The magnetization curve of the spin-(½, 1) Heisenberg sawtooth chain

Each cell n ∈ ℤ has spins aₙ and bₙ of lengths ½ and 1 (ħ = 1), and

H = H₀ − h Sᶻ_total, with H₀ = Σₙ [aₙ·bₙ + bₙ·aₙ₊₁ + 2 aₙ·aₙ₊₁].

Bound M, the ground state's Sᶻ per cell, for h ≥ 0.

Bounds on energies, M and h are rounded outwards (lower ones down, upper ones up). Widths come from the printed bounds.

Let e(h) be the ground-state energy per cell. At h = 4.5, the translates of

K = 0.5 a₁·b₁ + 0.5 a₂·b₂ + 0.5 b₁·a₂ + 0.5 b₂·a₃ + a₁·a₂ + a₂·a₃ − aᶻ₁ − 2.5 aᶻ₂ − aᶻ₃ − 2.25 bᶻ₁ − 2.25 bᶻ₂

add up to H. The lowest sectors of K begin at −3.539 for total Sᶻ = ½ (18 states), −5.605 for 3/2 (12), −5.75 for 5/2 (5) and −5.25 for 7/2 (1). So e(4.5) ≥ −5.75.

Below, L ≤ e comes in the same way from clusters of up to nine spins, with optimized weights. These are separate certificates, which are not printed, and L(4.5) = −5.638 improves on the bound from K. A matrix-product state with ⟨H₀⟩ ≤ ε and magnetization m (both rounded safely) gives e ≤ U = ε − hm, rounded up. Reversing all spins shows that M ≥ 0 for h > 0. A ground state at h is a trial state at h′, so (h′ − h)M ≤ U(h) − L(h′), and the best h′ on each side gives the last column. A cluster certificate proves M = 1.5 for h > 6.001.

h | ε | m | U | L | proved M
0 | −1.2419 | 0.4523 | −1.2419 | −1.259 | within ±0.74
0.5 | −1.1614 | 0.8091 | −1.5659 | −1.608 | 0.61 to 0.94
1 | −1.0996 | 0.8951 | −1.9947 | −2.05 | 0.77 to 1.00
1.5 | −1.0373 | 0.9455 | −2.4555 | −2.505 | 0.84 to 1.03
2 | −0.9718 | 0.9832 | −2.9382 | −2.985 | 0.88 to 1.07
2.5 | −0.9103 | 1.0106 | −3.4368 | −3.484 | 0.93 to 1.10
3 | −0.8212 | 1.043 | −3.9502 | −3.999 | 0.96 to 1.13
3.5 | −0.7053 | 1.0786 | −4.4804 | −4.535 | 0.99 to 1.16
4 | −0.5569 | 1.1181 | −5.0293 | −5.084 | 1.03 to 1.20
4.5 | −0.3643 | 1.1634 | −5.5996 | −5.638 | 1.06 to 1.25
5 | −0.1035 | 1.2182 | −6.1945 | −6.222 | 1.11 to 1.31
5.5 | 0.2893 | 1.2928 | −6.8211 | −6.85001 | 1.19 to 1.36
6 | 1.50001 | 1.5 | −7.49999 | −7.50001 | 1.29 to 1.5
6.5 | 1.5 | 1.5 | −8.25 | −8.25 | 1.5

The trial magnetization rises at every step of this grid until it saturates.

At h = 3, the rows 2 and 4.5 give (−2.985 + 3.9502)/1 ≤ M ≤ (−3.9502 + 5.638)/1.5. That interval depends on the cluster (a run of sites in the order a₁, b₁, a₂, …) as follows.

best of up to three clusters of each length, by the sum of both L | L(2) | L(4.5) | M(3) | width, as a part of saturation | time
a₁b₁a₂ | −3.50001 | −6.00001 | 0.45 to 1.37 | 61% | 0.03 s
a₁…b₂ | −3.50001 | −6.00001 | 0.45 to 1.37 | 61% | 0.04 s
a₁…a₃ | −3.052 | −5.75 | 0.89 to 1.20 | 21% | 0.07 s
a₁…b₃ | −3.052 | −5.75001 | 0.89 to 1.20 | 21% | 0.1 s
a₁…a₄ | −3.04 | −5.652 | 0.91 to 1.14 | 15% | 0.1 s
a₁…b₄ | −3.039 | −5.652 | 0.91 to 1.14 | 15% | 0.4 s
first table (up to 9 spins) | −2.985 | −5.638 | 0.96 to 1.13 | 11% | 0.9 s

The rounded table can't prove an exactly flat plateau, but it limits how wide one can be. A state of magnetization M has ⟨H₀⟩ ≥ L + hM for every row of the first table. To be a ground state it must lie at or below every trial energy, which is possible only between the fields listed here for chosen values of M.

M | ⟨H₀⟩ ≥ | lowest h | highest h
0 | −1.259 | 0 | (−1.2419 + 1.259)/0.4523 ≤ 0.04
1/2 | −1.259 | 0 | (−1.1614 + 1.259)/(0.8091 − 0.5) ≤ 0.32
1 | −0.984 | (−0.984 + 1.0996)/(1 − 0.8951) ≥ 1.10 | (−0.7053 + 0.984)/(1.0786 − 1) ≤ 3.55